Free energy of the three-species Widom–Rowlinson gas on the body-centred cubic lattice

The infinite body-centred cubic lattice has a site at each integer (x,y,z). Bonds join sites that differ by (1,0,0), (0,1,0), (0,0,1) or (1,1,1). Each site is empty (0, with n = 0) or holds a particle a, b or c (n = 1). cᵢⱼ is 1 for two particles of different species and otherwise 0. The Boltzmann weight has a factor (1 − cᵢⱼ) for each bond and (1/3)^nᵢ for each site. Z sums these weights on a box of N sites with free boundaries. Bound p = lim (ln Z)/N, which is −βf per site.

Bounds are rounded outwards (lower ones down, upper ones up). Gaps and percentages come from the printed numbers, unless stated otherwise.

Label sublattices by x + y + z mod 2, and give the states 0, a, b, c independent probabilities (1, 0, 0, 0) on sublattice 0; (1/2, 1/6, 1/6, 1/6) on sublattice 1, which breaks no exclusion. By Gibbs–Bogoliubov, p is at least any state's entropy plus its mean log weight, here 0.6212 + (1/4) ln(1/3), so p ≥ 0.3465.

Order the sites by z, then y, then x, and write the weight as a product of one factor W per site, which depends on that site and on a few earlier ones, its shield. Summing over the last site turns its W into a number R(shield), and so on backwards, so each site multiplies Z by between min R and max R. Moving a positive factor from some sites in one W to their translates in another leaves p unchanged, and can make R more even. Site 0 is the origin, and its shield is the first k of 1, 2, … = (−1,0,0), (0,−1,0), (0,0,−1), (−1,−1,−1), (1,−1,0), (0,1,−1), (1,0,−1), (−1,−1,0), (−1,0,−1), (0,−1,−1), (1,1,−1), (−1,1,−1). Shield states are listed up to permuting the species. States that break an exclusion within the shield cannot occur, and are left out.

With nothing moved, only the sites that interact with site 0 matter.
W = (1 − c₀₁)(1 − c₀₂)(1 − c₀₃)(1 − c₀₄) · (1/3)^n₀, so R(0000) = 1 + 3×1/3 = 2, R(000a) = R(00a0) = R(00aa) = R(0a00) = R(0a0a) = R(0aa0) = R(0aaa) = R(a000) = R(a00a) = R(a0a0) = R(a0aa) = R(aa00) = R(aa0a) = R(aaa0) = R(aaaa) = 1 + 1/3 = 4/3, and otherwise R = 1.
Hence 1 ≤ e^p ≤ 2, and 0.000 ≤ p ≤ 0.694.

At k = 4, move factors from 1 to 0; 2 to 0; 3 to 0 and 4 to 0.
W = (1 − c₀₁)(1 − c₀₂)(1 − c₀₃)(1 − c₀₄) · (1/3)^n₀ · (9/10)^(4n₀ − n₁ − n₂ − n₃ − n₄). The 51 sums run from R(00ab) = 1.235 to R(aaaa) = 1.524 + 0.333 = 1.857.
Hence, rounding outwards, 1.234 ≤ e^p ≤ 1.858, and 0.210 ≤ p ≤ 0.620.

Next, arbitrary moved factors are optimized for each side separately, the lower one by a local search. The upper bound is then the Markov entropy decomposition, which replaces the entropy per site by that of a site given its shield. Gaps are relative to Δ ≈ 0.376, the midpoint of the best bounds.
k | shield states | p ≥ | p ≤ | gap/Δ | time
4 | 51 | 0.348 | 0.543 | 52% | 0.1 s
5 | 123 | 0.350 | 0.471 | 32% | 0.1 s
6 | 299 | 0.352 | 0.471 | 32% | 0.2 s
7 | 811 | 0.353 | 0.428 | 20% | 0.4 s
8 | 1,211 | 0.353 | 0.428 | 20% | 0.8 s
9 | 2,099 | 0.353 | 0.428 | 20% | 2 s
10 | 4,275 | 0.353 | 0.400 | 13% | 4 s
11 | 8,287 | 0.353 | 0.400 | 13% | 9 s
12 | 18,995 | 0.353 | 0.399 | 12% | 17 s

Adding (1,−1,0) at k = 5 divides the gap by 1.6, while adding (−1,−1,0) at k = 8 doesn't change it to the digits shown. The Bethe approximation, 0.3779, is not excluded by the bounds. At k = 6, the upper bound is 0.694 with nothing moved, 0.543 with one-site factors and 0.471 with pairs, as with all factors. Leaving one site that doesn't interact with site 0 out of the k = 6 shield raises the unrounded upper bound by these shares of Δ: (1,−1,0) 0.0058%, (0,1,−1) 0.0058%.

The local distribution that attains the k = 12 upper bound has, uncertified, ⟨nᵢ⟩ = 0.238, against 0.250 in the product state. With the weight (1/3)^(nᵢ) changed to w^(nᵢ), w = 2/9 gives p ≤ 0.312 and w = 1/2 gives p ≤ 0.505. As p is convex in ln w, with slope ⟨nᵢ⟩, chords to p ≥ 0.353 prove 0.10 ≤ ⟨nᵢ⟩ ≤ 0.38, averaged over sites. For the entropy s = p − ⟨nᵢ⟩ ln(1/3) that means 0.46 ≤ s ≤ 0.82, out of ln 4 = 1.386.